Bounds on the lowest ²Σu⁺ and ⁴Πg levels of Li₂³⁺ beside two charges −1/2 (line, R = 0.8 bohr)

Three electrons move in the continuum around fixed point charges: X(1), Li(1), Li(2) and X(2) lie on a line in that order, with spacing R, where R = 0.8. In atomic units Ĥ = h₁ + h₂ + h₃ + 1/r₁₂ + 1/r₁₃ + 1/r₂₃, with h = −∇²/2 + (1/2)/r_X(1) − 3/r_Li(1) − 3/r_Li(2) + (1/2)/r_X(2). Energies omit the Coulomb energy among the centres, −2·(3/2)/0.8 + 9/0.8 − 2·(3/2)/1.6 + (1/4)/2.4 ≈ 5.729. The point group is D∞h, of whose rotations about the z axis only multiples of 45° are used to sort the states. In each of the sectors ²Σu⁺ (transforming like z) and ⁴Πg (transforming like xz), the levels are E₀ ≤ E₁ ≤ …, with each multiplet counted once. Enclose E₀.

Bounds are rounded outwards (lower ones and ρ down, upper ones up). Percentage gaps come from the printed numbers.

The simplest bound drops the negative charges, which only repel the electrons, and unites the other centres. With the hydrogen-like g_A = −∇²/2 − 6/r_A, h ≥ (1/2)g_Li(1) + (1/2)g_Li(2), so dropping the electrons' own repulsion and filling each g's shells gives at least −40.5 for doublets (1s² 2s) and −27 for quartets (1s 2s 2p). The states of h below −0.64 are counted by the eigenvalues above 1 of its Birman–Schwinger kernel. Expanding that in 2024 Sturmians, with a bound on the rest, shows that eigenvalue number 31 is at most 0.945, so there are only 30: 6×σg + 4×σu + 4×πu + 2×πg + 2×δg + φu + δu. Gaussian orbitals |i⟩ approximate those, and πu + πg + σu + 2×σg more allow for correlation. Bounds on their residuals prove h ≥ Σ eᵢ|i⟩⟨i| − 0.64(1 − P), where P projects on all 37. These are the main ones used below, with their radius about the centre of |charge|, their mean inverse distance from each kind of centre (which shows where they sit) and their e:

orbital | √⟨r²⟩ | ⟨1/r_X(1)⟩ | ⟨1/r_Li(1)⟩ | e
1σg | 0.566 | 0.88 | 2.32 | −8.241
1σu | 0.739 | 0.98 | 2.21 | −5.216
1πu | 1.17 | 0.69 | 1.04 | −2.999
2σg | 1.66 | 0.62 | 0.82 | −2.428
2σu | 2.2 | 0.58 | 0.65 | −1.672
1πg | 2.1 | 0.57 | 0.61 | −1.450
1δg | 2.2 | 0.46 | 0.54 | −1.402
2πu | 2.8 | 0.40 | 0.49 | −1.340
3σu | 4.3 | 0.32 | 0.35 | −0.889
3πu | 3.8 | 0.32 | 0.31 | −0.780
4σu | 3.9 | 0.33 | 0.31 | −0.771
4πu | 5.0 | 0.25 | 0.28 | −0.759

Without repulsion a configuration has its bare energy, the sum of its e. Bazley's projection restores part of the repulsion: by Cauchy–Schwarz, 1/r₁₂ is at least the operator that is (Q r₁₂ Q)⁻¹ on a set Q of orbital pairs and 0 elsewhere. One use of it is to split Ĥ into pairs, as half the sum of hᵢ + hⱼ + 2/rᵢⱼ. Each term is then above −11.347 (³Σu⁺) as a triplet and −13.391 (¹Σg⁺) as a singlet. That gives (3/4)(−11.347 − 13.391) ≥ −18.554 for doublets, which have on average 3/2 pairs of each kind, and (3/2)(−11.347) ≥ −17.021 for quartets, whose three pairs are all triplets. With the three projected repulsions kept together, a state with an electron outside P is only known to lie above the other two electrons' bound plus that electron's −0.64. That is a ceiling on the bounds, at −14.875 − 0.64 = −15.515 for doublets and −12.382 − 0.64 = −13.022 for quartets. With all pairs in Q, the sectors with the lowest bounds are:

sector | lowest configuration | bare | configurations | E₀ ≥
²Σu⁺ | (1σg)² 1σu | −8.241 − 8.241 − 5.216 = −21.698 | 949 | −17.644
²Πu | (1σg)² 1πu | −8.241 − 8.241 − 2.999 = −19.481 | 1438 | −16.169
²Σg⁺ | (1σg)² 2σg | −8.241 − 8.241 − 2.428 = −18.910 | 984 | −16.019
²Πg | (1σg)² 1πg | −8.241 − 8.241 − 1.450 = −17.932 | 1378 | ceiling
²Δg | (1σg)² 1δg | −8.241 − 8.241 − 1.402 = −17.884 | 1068 | ceiling
⁴Πg | 1σg 1σu 1πu | −8.241 − 5.216 − 2.999 = −16.456 | 656 | −13.734
⁴Σu⁺ | 1σg 1σu 2σg | −8.241 − 5.216 − 2.428 = −15.885 | 410 | −13.555
⁴Σg⁺ | 1σg 1σu 2σu | −8.241 − 5.216 − 1.672 = −15.129 | 387 | −13.111
⁴Πu | 1σg 1σu 1πg | −8.241 − 5.216 − 1.450 = −14.907 | 657 | ceiling
⁴Δu | 1σg 1σu 1δg | −8.241 − 5.216 − 1.402 = −14.859 | 475 | ceiling

The next bare energies in ²Σu⁺ are (1σg)² 2σu at −18.154, (1σg)² 3σu at −17.371 and (1σg)² 4σu at −17.253. The next bare energies in ⁴Πg are 1σg 1σu 2πu at −14.797, 1σg 1σu 3πu at −14.237 and 1σg 1σu 4πu at −14.216. With Q limited to pairs of the lowest orbitals (54 s in all), the ceiling and the first two levels' bounds are:

orbitals | ²Σu⁺ ceiling | E₀ ≥ | E₁ ≥ | ⁴Πg ceiling | E₀ ≥ | E₁ ≥
2 | −15.694 | −18.041 | −16.727 | −13.121 | −15.481 | −13.822
4 | −15.684 | −18.031 | −16.717 | −13.121 | −13.914 | −13.822
5 | −15.657 | −17.993 | −16.690 | −13.110 | −13.897 | −13.811
8 | −15.653 | −17.966 | −15.903 | −13.103 | −13.881 | −13.804
13 | −15.649 | −17.956 | −15.899 | −13.100 | −13.868 | −13.248
18 | −15.640 | −17.934 | −15.772 | −13.093 | −13.857 | −13.241
30 | −15.636 | −17.928 | −15.724 | −13.092 | −13.852 | ceiling
34 | −15.602 | −17.861 | −15.688 | −13.084 | −13.813 | ceiling
37 | −15.515 | −17.644 | −15.586 | −13.022 | −13.734 | ceiling

For a normalized ψ of K symmetrized correlated Gaussians, λ = ⟨Ĥ⟩ is an upper bound and r = (Ĥ − λ)ψ is the residual. If λ < ρ ≤ E₁, then (Ĥ − E₀)(Ĥ − ρ) ≥ 0, which gives Temple's E₀ ≥ λ − ‖r‖²/(ρ − λ). Even with half its kinetic energy, h is certified to stay above −13.1. So with T the electrons' kinetic energy and any s > 0, Ĥ + c ≥ (T + s)/2 for c = 39.3 + s/2. Dividing the product by Ĥ + c discounts the residual's short wavelengths, and gives the weighted bound E₀ ≥ λ − μ(ρ + c)/(ρ − λ) for a certified μ ≥ 2⟨r|(T + s)⁻¹|r⟩. Both norms are rounded up far enough to cover the rounding of λ.

²Σu⁺ has ρ = −15.586, s = 10 and c = 44.3:

K | λ | ‖r‖² | μ | Temple's bound | weighted bound | seconds
4 | −17.167 | 47.8 | 0.382 | −47.5 | −24.105 | 0.2
8 | −17.349 | 38.6 | 0.173 | −39.3 | −20.167 | 0.7
16 | −17.411 | 22.9 | 0.0589 | −30.0 | −18.338 | 2.2
32 | −17.434 | 14.4 | 0.0184 | −25.23 | −17.720 | 6.2
64 | −17.4409 | 7.26 | 0.00486 | −21.36 | −17.5162 | 19
128 | −17.4425 | 3.81 | 0.00117 | −19.50 | −17.4606 | 69
256 | −17.44288 | 1.83 | 0.000275 | −18.429 | −17.44714 | 240

In the last row ρ − λ = 1.85688, so the weighted bound subtracts 0.000275·28.714/1.85688 ≤ 0.00426.

⁴Πg has ρ = −13.022, s = 10 and c = 44.3 (its Gaussians also reach ⁴Φg, which Bazley's bound puts above −13.022):

K | λ | ‖r‖² | μ | Temple's bound | weighted bound | seconds
2 | −13.293 | 51.8 | 0.524 | −204.5 | −73.772 | 0.1
4 | −13.496 | 34.2 | 0.242 | −85.7 | −29.465 | 0.3
8 | −13.622 | 25.5 | 0.0984 | −56.2 | −18.752 | 0.9
16 | −13.664 | 17.1 | 0.0321 | −40.3 | −15.228 | 3.5
32 | −13.677 | 8.57 | 0.00860 | −26.8 | −14.088 | 10
64 | −13.680 | 5.23 | 0.00242 | −21.63 | −13.796 | 40
128 | −13.6814 | 2.10 | 0.000554 | −16.87 | −13.7077 | 120

In the last row ρ − λ = 0.6594, so the weighted bound subtracts 0.000554·31.278/0.6594 ≤ 0.0263.

Here are the lower bounds together. In brackets is each one's gap to the best upper bound, relative to the ionization energy (the ion's ground energy, from a separate trial function, less this level's upper bound: −14.777 + 17.442 = 2.665 for ²Σu⁺) and the mean electron repulsion (2.550 for ⁴Πg).

method | ²Σu⁺ | ⁴Πg
united positive centres | −40.5 (865%) | −27 (522%)
bare | −21.698 (160%) | −16.456 (109%)
pairs | −18.554 (42%) | −17.021 (131%)
Bazley, 37 orbitals | −17.644 (7.5%) | −13.734 (2.1%)
Temple | −18.429 (37%) | −16.87 (125%)
weighted | −17.44714 (0.16%) | −13.7077 (1.0%)
E₀ ∈ | [−17.44714, −17.44288] | [−13.7077, −13.6814]

⁴Πg − ²Σu⁺ is in [3.73518, 3.76574], and the first row whose bound on ⁴Πg proves that order is "bare". The lowest doublet is ²Σu⁺, as the same methods give ²Πu ≥ −16.169, ²Σg⁺ ≥ −16.019 and at least −15.515 in every other sector. The lowest quartet is ⁴Πg, as the same methods give ⁴Σu⁺ ≥ −13.555, ⁴Σg⁺ ≥ −13.111 and at least −13.022 in every other sector. The last trial functions have these means, which are not bounds (Σ runs over the electrons or their pairs, and equivalent centres are averaged):

state | kinetic energy | r₁₂ | Σ1/rᵢⱼ | Σ1/r_X(1) | Σ1/r_Li(1)
²Σu⁺ | 14.002 | 0.971 | 3.983 | 2.731 | 6.360
⁴Πg | 12.545 | 1.43 | 2.550 | 2.473 | 5.208